Density-matrix bounds for methylenephosphorane (H₃PCH₂) as its P–H1 and P–H2 bonds stretch, (6e, 6o)

The model geometry is Cs, with these bond lengths in Å: C–P 1.67; P–H1, P–H2 1.41; P–H3 1.45; C–H4, C–H5 1.09. Angles: H3–P–C 130°, H1–P–C 113°, H4–C–P 118°. Dihedrals: H3–P–C–H4 76°, H1–P–C–H4 −45°, H2–P–C–H4 −163°. From there P–H1 and P–H2 are set to r = 1.2, 1.41, 1.7, 2, 2.4, 2.8 and 3.5 Å, the pieces moving rigidly. At each point H is the Coulomb Hamiltonian of 6 electrons in the 6 natural orbitals of a ¹A′ CASSCF/def2-SVP solution, with 10 inner orbitals (8 a′, 2 a″) kept full. This finite model is defined by its integrals in double precision, and its lower bounds say nothing about the continuum.

Orbitals at 1.41 Å (Cs labels; main atomic weights):
1 (a′): σ(P–H); P 3s 30%, H1/H2 1s 28%, P 3p 24%
2 (a″): σ(P–H1, P–H2); H1/H2 1s 53%, P 3p 44%
3 (a′): σ(P–H3); H3 1s 42%, P 3p 30%
4 (a′): σ*(P–H); P 3s 29%, H1/H2 1s 29%, H3 1s 26%
5 (a″): σ*(P–H1, P–H2); P 3p 46%, H1/H2 1s 45%
6 (a′): σ*(P–H); P 3p 39%, H1/H2 1s 20%, H3 1s 17%, non-valence 15%

E(r) is H's lowest singlet eigenvalue, in millihartree (mEh) from −381.282 hartree. The correlation energy will mean its depth below the restricted Hartree–Fock solution of H that is reached from Φ, the closed-shell determinant of these orbitals with most weight in that state. How do the lower bounds hold up along this path, and do MP2 or coupled cluster fall below them?

Energy bounds are rounded outwards (lower ones down, upper ones up), and MP2, CCSD and CCSD(T) energies towards E. The bounds' gaps, and the percentages that follow, come from the printed numbers.

⟨H⟩ is linear in the one- and two-electron density matrices (the moments), so its minimum under conditions that every state obeys is a lower bound, here certified in interval arithmetic. The minimizing moments are called the optimum. With annihilators a, occupations n = a†a and their total N, ⟨B†B⟩ ≥ 0 for any linear combination B of monomials aa (D), a†a† (Q) or a†a (G). For aaa (T1) or a†aa (T2), the three-electron terms cancel in ⟨B†B + BB†⟩ ≥ 0. The moments are spin-invariant, and obey the sum rules ⟨X(N − 6)⟩ = ⟨XS_z⟩ = 0 for X = 1 or a†a.

Full CI gives the trial state Ψ (¹A′), which is numerically exact, so the gaps below are the lower bounds' own slack.
r | natural occupations | weight of Φ | correlation energy | E ≤
1.2 Å | 1.99 1.99 1.98 0.02 0.01 0.01 | 0.98 | 36.7 | 13.768
1.41 Å | 1.99 1.98 1.98 0.03 0.02 0.02 | 0.97 | 45.0 | −45.180
1.7 Å | 1.98 1.96 1.95 0.05 0.04 0.02 | 0.95 | 60.6 | −8.065
2 Å | 1.98 1.90 1.90 0.11 0.09 0.02 | 0.89 | 83.1 | 61.690
2.4 Å | 1.98 1.74 1.72 0.29 0.25 0.02 | 0.74 | 129 | 133.548
2.8 Å | 1.97 1.48 1.29 0.71 0.53 0.03 | 0.44 | 226 | 158.359
3.5 Å | 1.97 1.19 1.09 0.91 0.81 0.03 | 0.26 | 335 | 167.403

Lower bounds, with each gap as a share of the correlation energy:
r | DQ | DQG | DQG+T1 | DQG+T1+T2
1.2 Å | −17.5 (85%) | 10.90 (7.8%) | 13.558 (0.57%) | 13.760 (0.022%)
1.41 Å | −94.5 (110%) | −48.04 (6.4%) | −45.436 (0.57%) | −45.192 (0.027%)
1.7 Å | −73.2 (107%) | −11.68 (6.0%) | −8.527 (0.76%) | −8.094 (0.048%)
2 Å | −15.9 (93%) | 56.95 (5.7%) | 60.865 (0.99%) | 61.620 (0.084%)
2.4 Å | 20.5 (88%) | 125.82 (6.0%) | 131.887 (1.3%) | 133.313 (0.18%)
2.8 Å | 23.2 (60%) | 149.42 (4.0%) | 156.873 (0.66%) | 158.095 (0.12%)
3.5 Å | −14.1 (54%) | 163.36 (1.2%) | 166.927 (0.14%) | 167.352 (0.015%)
mean seconds | 0.06 | 0.1 | 0.2 | 0.9

Next is the DQG optimum, uncertified. An eigenvalue is the least value of a condition's mean square over B with coefficients of norm 1 (– if above −10⁻⁵).
r | DQG gap | largest difference from Ψ's occupations | T1 eigenvalue | T2 eigenvalue | gap closed by T1
1.2 Å | 2.868 | 0.0018 | −0.0023 | −0.0035 | 93%
1.41 Å | 2.86 | 0.0023 | −0.0031 | −0.0047 | 91%
1.7 Å | 3.615 | 0.0029 | −0.0053 | −0.0084 | 87%
2 Å | 4.74 | 0.0064 | −0.0095 | −0.015 | 83%
2.4 Å | 7.728 | 0.013 | −0.027 | −0.043 | 79%
2.8 Å | 8.939 | 0.072 | −0.049 | −0.083 | 83%
3.5 Å | 4.043 | 0.052 | −0.066 | −0.11 | 88%

At 1.41 Å, Ψ has the leading weights |222000⟩ 0.970, |121101⟩ 0.0044, |112110⟩ 0.0038 (digits are occupations of that point's natural orbitals, in order). The DQG optimum violates T1, for example on orbitals 1 [σ(P–H)], 3 [σ(P–H3)], 4 [σ*(P–H)], 5 [σ*(P–H1, P–H2)] and 6 [σ*(P–H)]. Take B₁ = a₅↑a₄↑a₃↓ and B₂ = a₆↑a₅↑a₁↓ (braces are anticommutators).
rounded mean of | Ψ | DQG
{B₁†, B₁} = n₃↓n₄↑n₅↑ + (1−n₃↓)(1−n₄↑)(1−n₅↑) = 1 − n₃↓ − n₄↑ − n₅↑ + n₃↓n₄↑ + n₃↓n₅↑ + n₄↑n₅↑ | 0.0043 | 0.0039
{B₂†, B₂} = n₁↓n₅↑n₆↑ + (1−n₁↓)(1−n₅↑)(1−n₆↑) | 0.0033 | 0.0016
{B₁†, B₂} = −[n₅↑ + (1−n₅↑)]a†₃↓a†₄↑a₆↑a₁↓ = −a†₃↓a†₄↑a₆↑a₁↓ | 0.0034 | 0.0034
In the last column the cross term's size exceeds the Cauchy–Schwarz limit √(0.0039×0.0016) = 0.0025. For B = B₁ − B₂, ⟨B†B + BB†⟩ = 0.0039 + 0.0016 − 2×0.0034 = −0.0013, against 0.0008 in Ψ. Alone, this 2×2 block gives E ≥ −47.96, closing 2.8% of the gap.

That optimum also violates T2, for example on orbitals 1 [σ(P–H)], 2 [σ(P–H1, P–H2)] and 3 [σ(P–H3)]. Take B₁ = a†₃↓a₂↑a₁↑, B₂ = a†₂↓a₃↑a₁↑ and B₃ = a†₁↓a₃↑a₂↑.
rounded mean of | Ψ | DQG
{B₁†, B₁} = n₁↑n₂↑(1−n₃↓) + (1−n₁↑)(1−n₂↑)n₃↓ = n₃↓ + n₁↑n₂↑ − n₁↑n₃↓ − n₂↑n₃↓ | 0.0074 | 0.0069
{B₂†, B₂} = n₁↑(1−n₂↓)n₃↑ + (1−n₁↑)n₂↓(1−n₃↑) | 0.0061 | 0.0052
{B₃†, B₃} = (1−n₁↓)n₂↑n₃↑ + n₁↓(1−n₂↑)(1−n₃↑) | 0.0026 | 0.0031
{B₁†, B₂} = −[n₁↑ + (1−n₁↑)]a†₂↑a†₂↓a₃↓a₃↑ = −a†₂↑a†₂↓a₃↓a₃↑ | −0.0027 | −0.0020
{B₁†, B₃} = [n₂↑ + (1−n₂↑)]a†₁↑a†₁↓a₃↓a₃↑ = a†₁↑a†₁↓a₃↓a₃↑ | 0.0034 | 0.0046
{B₂†, B₃} = −[n₃↑ + (1−n₃↑)]a†₁↑a†₁↓a₂↓a₂↑ = −a†₁↑a†₁↓a₂↓a₂↑ | −0.0031 | −0.0043
For B = B₁ − B₂ − 2B₃, the last column gives ⟨B†B + BB†⟩ = 0.0069 + 0.0052 + 4×0.0031 + 2×0.0020 − 4×0.0046 − 4×0.0043 = −0.0071, against 0.0033 in Ψ. Alone, this 3×3 block gives E ≥ −47.98, closing 2.1% of the gap.

At 2.8 Å, where the DQG gap is largest in mEh, Ψ has the leading weights |222000⟩ 0.438, |211110⟩ 0.193, |220200⟩ 0.190. The DQG optimum violates T2, for example on orbitals 2 [σ(P–H1, P–H2)], 3 [nonbonding] and 5 [σ*(P–H1, P–H2)]. Take B₁ = a†₂↓a₅↑a₃↑ and B₂ = a†₃↓a₅↑a₂↑.
rounded mean of | Ψ | DQG
{B₁†, B₁} = (1−n₂↓)n₃↑n₅↑ + n₂↓(1−n₃↑)(1−n₅↑) = n₂↓ − n₂↓n₃↑ − n₂↓n₅↑ + n₃↑n₅↑ | 0.295 | 0.220
{B₂†, B₂} = n₂↑(1−n₃↓)n₅↑ + (1−n₂↑)n₃↓(1−n₅↑) | 0.003 | 0.001
{B₁†, B₂} = −[n₅↑ + (1−n₅↑)]a†₃↑a†₃↓a₂↓a₂↑ = −a†₃↑a†₃↓a₂↓a₂↑ | −0.024 | −0.083
In the last column the cross term's size exceeds the Cauchy–Schwarz limit √(0.220×0.001) = 0.015. For B = B₁ + 2B₂, ⟨B†B + BB†⟩ = 0.220 + 4×0.001 − 4×0.083 = −0.108, against 0.211 in Ψ. Alone, this 2×2 block gives E ≥ 150.03, closing 6.8% of the gap.

That optimum also violates T1, for example on orbitals 2 [σ(P–H1, P–H2)] and 4, 5 [σ*(P–H1, P–H2)]. Take B₁ = a₄↓a₄↑a₂↑ and B₂ = a₅↓a₅↑a₂↑.
rounded mean of | Ψ | DQG
{B₁†, B₁} = n₂↑n₄↑n₄↓ + (1−n₂↑)(1−n₄↑)(1−n₄↓) = 1 − n₂↑ − n₄↑ − n₄↓ + n₂↑n₄↑ + n₂↑n₄↓ + n₄↑n₄↓ | 0.293 | 0.211
{B₂†, B₂} = n₂↑n₅↑n₅↓ + (1−n₂↑)(1−n₅↑)(1−n₅↓) | 0.002 | 0.002
{B₁†, B₂} = [n₂↑ + (1−n₂↑)]a†₄↑a†₄↓a₅↓a₅↑ = a†₄↑a†₄↓a₅↓a₅↑ | 0.025 | 0.084
For B = B₁ − 2B₂, the last column gives ⟨B†B + BB†⟩ = 0.211 + 4×0.002 − 4×0.084 = −0.117, against 0.201 in Ψ. Alone, this 2×2 block gives E ≥ 149.90, closing 5.4% of the gap.

At 3.5 Å, Ψ has the leading weights |222000⟩ 0.264, |211110⟩ 0.237, |220200⟩ 0.203. The DQG optimum violates T2, for example on orbitals 2 [σ(P–H1, P–H2)], 3 [nonbonding] and 5 [σ*(P–H1, P–H2)]. Take B₁ = a†₂↓a₅↑a₃↑ and B₂ = a†₃↓a₅↑a₂↑.
rounded mean of | Ψ | DQG
{B₁†, B₁} = (1−n₂↓)n₃↑n₅↑ + n₂↓(1−n₃↑)(1−n₅↑) = n₂↓ − n₂↓n₃↑ − n₂↓n₅↑ + n₃↑n₅↑ | 0.363 | 0.260
{B₂†, B₂} = n₂↑(1−n₃↓)n₅↑ + (1−n₂↑)n₃↓(1−n₅↑) | 0.001 | 0.000
{B₁†, B₂} = −[n₅↑ + (1−n₅↑)]a†₃↑a†₃↓a₂↓a₂↑ = −a†₃↑a†₃↓a₂↓a₂↑ | −0.004 | −0.107
In the last column B₂ has a mean square of about zero, which by Cauchy–Schwarz leaves no room for such a cross term. For B = B₁ + 2B₂, ⟨B†B + BB†⟩ = 0.260 + 4×0.000 − 4×0.107 = −0.168, against 0.351 in Ψ. Alone, this 2×2 block, the better of two tried, gives E ≥ 163.51, closing 3.7% of the gap.

MP2, CCSD (iterated from the CISD amplitudes) and CCSD(T) are floating-point values for the same H, on the restricted Hartree–Fock solution that Φ relaxes to. A value below a lower bound is marked with the first rung that shows it. Unmarked values lie above E.
r | HOMO–LUMO gap (hartree) | MP2 | CCSD | CCSD(T)
1.2 Å | 1.06 | 25.5 | 13.820 | 13.785
1.41 Å | 0.98 | −29.9 | −45.095 | −45.149
1.7 Å | 0.75 | 14.7 | −7.85 | −7.978
2 Å | 0.56 | 96.8 | 62.23 | 61.89
2.4 Å | 0.36 | 195.9 | 134.13 | 133.14 < DQG+T1+T2
2.8 Å | 0.23 | 272.5 | 142.6 < DQG | 137.9 < DQG
3.5 Å | 0.16 | 305.5 | 125.5 < DQG | 116.4 < DQG
CCSD(T) is below this H's exact energy at 2.4 Å, 2.8 Å and 3.5 Å, at 3.5 Å by at least 167.352 − 116.4 = 50.952 mEh (15% of the correlation energy). CCSD is below this H's exact energy at 2.8 Å and 3.5 Å, at 3.5 Å by at least 167.352 − 125.5 = 41.852 mEh (12% of the correlation energy).

One point's lower bound and another's upper bound enclose E(3.5 Å) − E(1.41 Å), which the trial energies put at 212.583.
conditions | at least | at most | width over that
DQG | 163.36 − (−45.180) = 208.54 | 167.403 − (−48.04) = 215.443 | 3.2%
DQG+T1 | 166.927 − (−45.180) = 212.107 | 167.403 − (−45.436) = 212.839 | 0.34%
DQG+T1+T2 | 167.352 − (−45.180) = 212.532 | 167.403 − (−45.192) = 212.595 | 0.030%
DQG proves that 1.41 Å is the lowest of these points in this orbital space, whereas DQ cannot rule out 1.7 Å.